The Hartree–Fock weight in aminoacetonitrile, from energy moments

Aminoacetonitrile, C₂H₄N₂, has the SMILES NCC#N, whose order numbers its heavy atoms. The conformer taken has these (x, y, z) in Å and their images under x → −x: N1 (0, −0.54, 1.09), C2 (0, 0.55, 0.12), C3 (0, 0.13, −1.30), N4 (0, −0.26, −2.40), H on N1 (0.82, −1.13, 0.95), H on C2 (−0.88, 1.18, 0.29). Ĥ is the Coulomb Hamiltonian of 8 electrons (22 more are frozen) in 7 orbitals: 10a′² 11a′² 3a″² 12a′² of Hartree–Fock (RHF) in cc-pVDZ, and the span of their 3 most occupied MP2 natural virtuals. Its rounded integrals define a finite-basis problem, not the continuum one. Energies are in mEh, with totals counted from E(RHF) = −186.961 Eh. The Fock levels are 10a′ −561 (86% on N4), 11a′ −471 (41% on N4), 3a″ −457 (51% on N4), 12a′ −431 (73% on N1), 13a′ 343 (51% on C3), 4a″ 354 (52% on C3) and 14a′ 1018. Percentages are uncertified weights of orbitals on atoms and, below, of vectors in excitations i → a of the RHF determinant (only the largest are listed).

ψ is the lowest of 260 ¹A′ states (in Cs), with energy E₀. Bound w = |⟨Φ|ψ⟩|², for the RHF determinant Φ, from its Lanczos coefficients a_k (diagonal) and b_k, which encode its energy moments, and a sharp floor under the second level. Bounds are rounded outwards. Widths are taken from the printed bounds; other table entries, intermediate steps and diagnostics use unrounded values.

As exceptions, (V/D)², the share of the variance and the share of the slack come from the printed numbers.

The second ¹A′ level (48% 3a″ → 4a″), rounded down, is β = 341. A verified Cholesky factorization of Ĥ − β plus a rank-one term proves that only ψ lies below it (this step needs the whole matrix, and is not timed below). So w is Φ's whole weight below 341. These are the heaviest excitations in ψ, each with the norm V and mean energy D of its part of ĤΦ, and the first-order weight (V/D)² (all uncertified):
excitation | coupling V | energy D | (V/D)² | weight in ψ
11a′ 3a″ → 13a′ 4a″ | 195 | 1214 | 0.026 | 0.013
3a″² → 4a″² | 141 | 950 | 0.022 | 0.011
11a′² → 13a′² | 117 | 1022 | 0.013 | 0.0079
11a′ 12a′ → 13a′² | 81 | 1261 | 0.0041 | 0.0041
10a′ 3a″ → 4a″ 14a′ | 172 | 1846 | 0.0087 | 0.0039

Their V² make up 61% of the variance, b₁² = 418.96². With a₁ = 0, Cantelli's inequality gives w ≥ 341²/(341² + 418.96²) ≈ 0.398. Next, a₂ = 2041.87, so the Ritz values are 1020.935 ∓ √(1020.935² + 418.96²) = −82.62 and 2124.49. As E₀ is below the first, averaging (Ĥ − 2124.49)² in Φ gives w ≤ (418.96² + 2124.49²)/2207.11² ≈ 0.963 (Gauss). For the other side, the pivots of the Lanczos matrix minus β start from d₁ = −341, with d₂ = 2041.87 − 341 + 418.96²/341 = 2215.6. Closing the chain with a* = β + b₂²/d₂ = 341 + 809.33²/2215.6 = 636.6 makes β an eigenvalue, with the levels −132.7, 341 and 2470.2 (Gauss–Radau) and the lowest eigenvector (1, −0.3166, 0.3331). No spectrum with these moments has less weight below β (Chebyshev–Markov–Stieltjes), so w ≥ 1/(1 + 0.3166² + 0.3331²) ≈ 0.825.

Repeating this for 8 steps (0.4 ms to find a_k and b_k), the lowest levels also enclose E₀ (Lehmann, Ritz). The last column uses the uncertified w = 0.94423:
k | a_k | b_k | d_k | a* | E₀ ≥ | E₀ ≤ | w ≥ | w ≤ | width/(1 − w)
1 | 0 | 419 | −341 | −174 | −514.8 | 0 | 0.398 | 1 | 11
2 | 2042 | 809 | 2216 | 637 | −132.7 | −82.6 | 0.825 | 0.963 | 2.5
3 | 2808 | 1166 | 2172 | 967 | −100.8 | −91.9 | 0.918 | 0.951 | 0.59
4 | 2635 | 936 | 1667 | 867 | −95.8 | −94.1 | 0.9385 | 0.9458 | 0.13
5 | 3023 | 1215 | 2156 | 1026 | −94.81 | −94.50 | 0.9431 | 0.9448 | 0.030
6 | 2379 | 1305 | 1353 | 1599 | −94.692 | −94.594 | 0.94378 | 0.94443 | 0.012
7 | 4161 | 2068 | 2562 | 2011 | −94.653 | −94.617 | 0.94403 | 0.94431 | 0.0050
8 | 4116 | 1149 | 2105 | 968 | −94.6351 | −94.6277 | 0.944177 | 0.944241 | 0.0011

At k = 3, 79% of the slack is in the lower bound, whose spectrum puts 0.042 at 341. The true second level has 2.7×10⁻⁸, and the heaviest excited levels have 0.0056 at 1180 (54% 3a″ 12a′ → 13a′ 4a″), 0.012 at 1207 (41% 11a′ 3a″ → 13a′ 4a″) and 0.0061 at 2304 (27% 10a′ 12a′ → 14a′²), uncertified. Lowering β to 123 or −8 would leave w ≥ 0.850 or 0.563. Knowing E₀ = −94.63 would give Eckart's w ≥ 341/435.63 ≈ 0.782, and Gordon's w ≤ 1/(1 + (94.63/418.96)²) ≈ 0.952, and then [0.926, 0.946] at k = 2, [0.9405, 0.9446] at k = 3 and [0.94364, 0.94434] at k = 4.

Varying C3–N4 (moving its two sides rigidly), with new orbitals each time:
C3–N4 | b₁ | a₂ | b₂ | β | w ≥ (Cantelli) | w at k = 2 | w later | heaviest excitation
1.00 Å | 361 | 2253 | 718 | 523 | 0.677 | [0.930, 0.977] | [0.9676, 0.9697] at k = 4 | 0.77% 11a′ 3a″ → 13a′ 4a″
1.17 Å | 419 | 2042 | 809 | 341 | 0.398 | [0.825, 0.963] | [0.9431, 0.9448] at k = 5 | 1.3% 11a′ 3a″ → 13a′ 4a″
1.30 Å | 445 | 1859 | 808 | 228 | 0.207 | [0.704, 0.951] | [0.9178, 0.9225] at k = 5 | 1.7% 3a″² → 4a″²
1.40 Å | 464 | 1746 | 808 | 158 | 0.103 | [0.588, 0.942] | [0.8970, 0.9011] at k = 6 | 2.3% 3a″ 12a′ → 13a′ 4a″

So w falls at each step from 1.00 Å to 1.40 Å.